Frustrating spins 1/2 and 5/2 on an 8-site fragment of the simple cubic lattice

Sites 1, 2, 3, 6 have spin s = 5/2; sites 4, 5, 7, 8 have spin s = 1/2. H = Σ J Sᵢ·Sⱼ over 10 bonds:
J = 2 on 2–4, 2–7, 3–4, 3–5, 3–8, 6–7, 6–8
J = −1 on 1–3
J = x on 1–2, 1–6
As x rises from 0, bound the first point x* at which the ground state's total spin changes.

Bounds are rounded outwards (lower ones down, upper ones up), and the intercepts and slopes of the states' lines are rounded up. Percentages come from the printed bounds.

Write H = A + xB. For x ≤ 0, Lieb–Mattis applies to the sublattices {1,2,3,6} and {4,5,7,8}, of spins 4×5/2 = 10 and 4×1/2 = 2, so S = 8. Let E be the lowest energy with S = 8, and F that of the other 12 sectors. Certified diagonalization (0.1 s) gives, at x = 0:
S | multiplets | energy ≥ | slope ⟨B⟩ ≤
4 | 360 | −23.287 | −7.966
5 | 316 | −24.264 | −4.313
6 | 244 | −25.231 | 0.237
7 | 168 | −26.188 | 5.705
8 | 104 | −27.133 | 12.111
9 | 56 | −21.625 | 12.145
10 | 24 | −11.778 | 12.161
11 | 7 | −0.732 | 12.305
The 5 sectors left out have energy ≥ −22.307.

Split B into solvable pieces, with S(…) summing spins:
  S₁·S(2,6) ≥ −(5/2)×(5 + 1) = −15
So B ≥ −15. By Weyl, F ≥ −26.188 − 15x while E's state at x = 0 gives E ≤ −27.132 + 12.111x, so x* ≥ 0.944/27.111 ≥ 0.0348.

E and F are concave, so they lie above their chords and below their states' lines ⟨A⟩ + x⟨B⟩. The spin holds while one of E's lines is under F's chords, and has changed once one of F's lines is under E's chords. A coarse scan first finds the spin changed at x = 0.5, so start there.
x = 0.5: E ≥ −21.156 with line −27.017 + 11.724x, and F ≥ −28.104 (S = 3) with line −21.962 − 12.281x.
  −27.132 + 12.111x minus F's chord is −0.944 at 0 and 7.0275 at 0.5, so x* ≥ 0.5×0.944/7.9715 ≥ 0.059.
  S = 7's line from x = 0, −26.187 + 5.705x, minus E's chord is 0.946 at 0 and −2.1785 at 0.5, so x* ≤ 0.5×0.946/3.1245 ≤ 0.152.
x = 0.1: E ≥ −25.925 with line −27.13 + 12.064x, and F ≥ −25.635 (S = 7) with line −26.172 + 5.38x.
  [0, 0.1] is safe: at worst, at 0.1, −25.923 < −25.635.
  −27.13 + 12.064x minus F's chord is −0.2886 at 0.1 and 7.006 at 0.5, so x* ≥ 0.1 + 0.4×0.2886/7.2946 ≥ 0.115.
  −26.172 + 5.38x minus E's chord is 0.291 at 0.1 and −2.326 at 0.5, so x* ≤ 0.1 + 0.4×0.291/2.617 ≤ 0.145.
x = 0.16: E ≥ −25.2013 with line −27.126 + 12.0301x, and F ≥ −25.3164 (S = 7) with line −26.1505 + 5.2136x.
  −27.126 + 12.0301x minus F's chord is −0.28799 at 0.1 and 0.115216 at 0.16, so x* ≥ 0.1 + 0.06×0.28799/0.403206 ≥ 0.1428.
  −26.1505 + 5.2136x minus E's chord is 0.29586 at 0.1 and −0.115024 at 0.16, so x* ≤ 0.1 + 0.06×0.29586/0.410884 ≤ 0.1433.

So 0.1428 ≤ x* ≤ 0.1433. The width is 0.35% of the lower end, and Weyl's bound reached 24% of that end. To first order in x, S = 7 would cross at (−26.188 + 27.133)/(12.111 − 5.705) ≈ 0.148. Classical spins start to cant near 0.143. Further diagonalization finds a ground state with S = 7 at x = 0.144; S = 3 at x = 0.5; S = 2 at x = 1; S = 1 at x = 1.5, 2, 3, 5 and 10.